A particle in a wavy disc with the harmonics 1 and 2

A hard wall follows (ρ cos t, ρ sin t), with ρ = 1 + 0.4 cos t − 0.2 cos 2t. Bound the lowest eigenvalue λ of the continuum −∇² inside.

Bounds, including those on the sums u and v, are rounded outwards (lower ones down, upper ones up). Percentages come from the printed bounds.

The area is 1.1π, so Faber–Krahn gives λ ≥ 5.257. In polar coordinates, these two sums solve −∇²ψ = k²ψ exactly, for k = 2.29 and 2.49:

u = J₀(2.29r) + J₁(2.29r) cos θ − 0.58 J₂(2.29r) cos 2θ + 0.24 J₃(2.29r) cos 3θ − 0.42 J₄(2.29r) cos 4θ
v = J₀(2.49r) + 1.6 J₁(2.49r) cos θ − 0.63 J₂(2.49r) cos 2θ + 0.21 J₃(2.49r) cos 3θ − 0.41 J₄(2.49r) cos 4θ

Along the part of the wall that symmetry doesn't repeat, with each term rounded to four decimals and left out if that gives zero:

t | r | u on the wall | v on the wall
0° | 1.200 | −0.1633 + 0.4266 − 0.2748 + 0.0631 − 0.0422 = 0.0094 | −0.2560 + 0.5496 − 0.3061 + 0.0645 − 0.0535 = −0.0015
15° | 1.213 | −0.1760 + 0.4027 − 0.2392 + 0.0456 − 0.0219 = 0.0112 | −0.2670 + 0.5120 − 0.2653 + 0.0464 − 0.0276 = −0.0015
30° | 1.246 | −0.2068 + 0.3389 − 0.1395 + 0.0238 = 0.0164 | −0.2931 + 0.4150 − 0.1531 + 0.0300 = −0.0012
45° | 1.283 | −0.2382 + 0.2559 − 0.0506 + 0.0520 = 0.0191 | −0.3187 + 0.2983 − 0.0508 + 0.0651 = −0.0061
60° | 1.300 | −0.2522 + 0.1738 + 0.1408 − 0.0732 + 0.0271 = 0.0163 | −0.3296 + 0.1971 + 0.1518 − 0.0733 + 0.0338 = −0.0202
75° | 1.277 | −0.2331 + 0.0950 + 0.2432 − 0.0501 − 0.0256 = 0.0294 | −0.3146 + 0.1117 + 0.2642 − 0.0504 − 0.0321 = −0.0212
90° | 1.200 | −0.1633 + 0.2748 − 0.0422 = 0.0693 | −0.2560 + 0.3061 − 0.0535 = −0.0034
105° | 1.070 | −0.0230 − 0.1318 + 0.2204 + 0.0352 − 0.0145 = 0.0863 | −0.1261 − 0.1874 + 0.2542 + 0.0367 − 0.0186 = −0.0412
120° | 0.900 | 0.1888 − 0.2860 + 0.1062 + 0.0333 + 0.0079 = 0.0502 | 0.0877 − 0.4398 + 0.1269 + 0.0356 + 0.0104 = −0.1792
135° | 0.717 | 0.4312 − 0.4057 + 0.0132 + 0.0069 = 0.0456 | 0.3483 − 0.6576 + 0.0144 + 0.0092 = −0.2857
150° | 0.554 | 0.6368 − 0.4458 − 0.0508 + 0.0013 = 0.1415 | 0.5785 − 0.7454 − 0.0637 + 0.0018 = −0.2288
165° | 0.440 | 0.7614 − 0.4277 − 0.0586 − 0.0034 − 0.0005 = 0.2712 | 0.7212 − 0.7263 − 0.0741 − 0.0038 − 0.0007 = −0.0837
180° | 0.400 | 0.8010 − 0.4116 − 0.0567 − 0.0036 − 0.0007 = 0.3284 | 0.7670 − 0.7020 − 0.0719 − 0.0041 − 0.0010 = −0.0120

A fine grid with a bound on the second derivative proves u ≥ 0.0093 and v ≤ −0.0011 on the whole wall. As v(0) = 1, a nodal domain of v lies inside, so λ ≤ 2.49² = 6.2001. If u were negative somewhere inside, that nodal domain would have the level 2.29², and so by Faber–Krahn an area of at least 1.102π. The area 1.1π is too small. So u is positive, and by Barta λ ≥ 2.29² = 5.2441, which falls short of the first bound. Linear programs for the coefficients, which must leave a margin for the gaps in the grid, give:

highest order | lower | upper | gap/upper | time
0 | 3.42 | none found | – | 0.2 s
1 | 4.01 | 7.54 | 47% | 0.4 s
2 | 5.25 | 6.36 | 17% | 0.4 s
4 | 5.41 | 6.17 | 12% | 0.6 s
7 | 5.55 | 6.01 | 7.7% | 0.8 s
11 | 5.63 | 5.91 | 4.7% | 1.2 s
17 | 5.66 | 5.88 | 3.7% | 1.7 s

The best lower bound, 5.66, beats Faber–Krahn by 7.7%.